Onsager's bound for 50 line charges in a round harmonic trap

50 classical line charges (or point vortices) move in a plane, each of charge q = 1. A pair at distance r has the energy −qq′ ln r, and the trap gives each particle ρ²/2, where ρ is its distance from the centre. Enclose the lowest energy E₀.

Bounds are rounded outwards (lower ones down, upper ones up). Gaps come from the printed bounds.

Onsager's idea is to smear each charge over a disc of radius a. By Newton's theorem that can only lower the repulsions, and it adds the self-energy q²(1/8 − ½ ln a). The result is a charged fluid, whose energy is convex in its density, so it can't lie below the fluid's equilibrium.

The fluid. A layer that encloses the charge y balances at ρ² = y, and adds (y/2)(1 − ln y) per unit charge, whose integral is y²(3/8 − ¼ ln y). Here y runs from 0 to 50, so ρ runs from 0 to 7.0711 and the energy is −1507.5144.

Smearing also raises a particle's trap energy by (1/4)qa². The two costs are least at a² = q, when the disc has the fluid's density, and then total q²(3/8 − ½ ln a). So a = 1, and with the unrounded a each particle costs 0.375. Subtracting 18.7500 gives E₀ ≥ −1526.265.

The best of 300 numerical descents gives −1526.265 ≤ E₀ ≤ −1526.012. Its particles lie at these ρ:
fluid | crystal | 2a | median distance to the nearest particle
0.00–7.07 | 4 at 1.21–1.27, 10 at 2.75–3.07, 15 at 4.49–4.78, 21 at 6.17–6.28 | 2.00 | 1.75

Overlapping discs account for 14.1% of the gap (uncertified, from unrounded values): 93 pairs within 2.00, the closest at 1.70. The rest is the smeared crystal's energy above the fluid's. Relative to Σq² = 50, the gap is 0.51%. Other shapes, each at its best size, do no better:
smearing | lower bound | gap
hollow rings | −1528.68 | 5.3%
Gaussian clouds | −1527.23 | 2.4%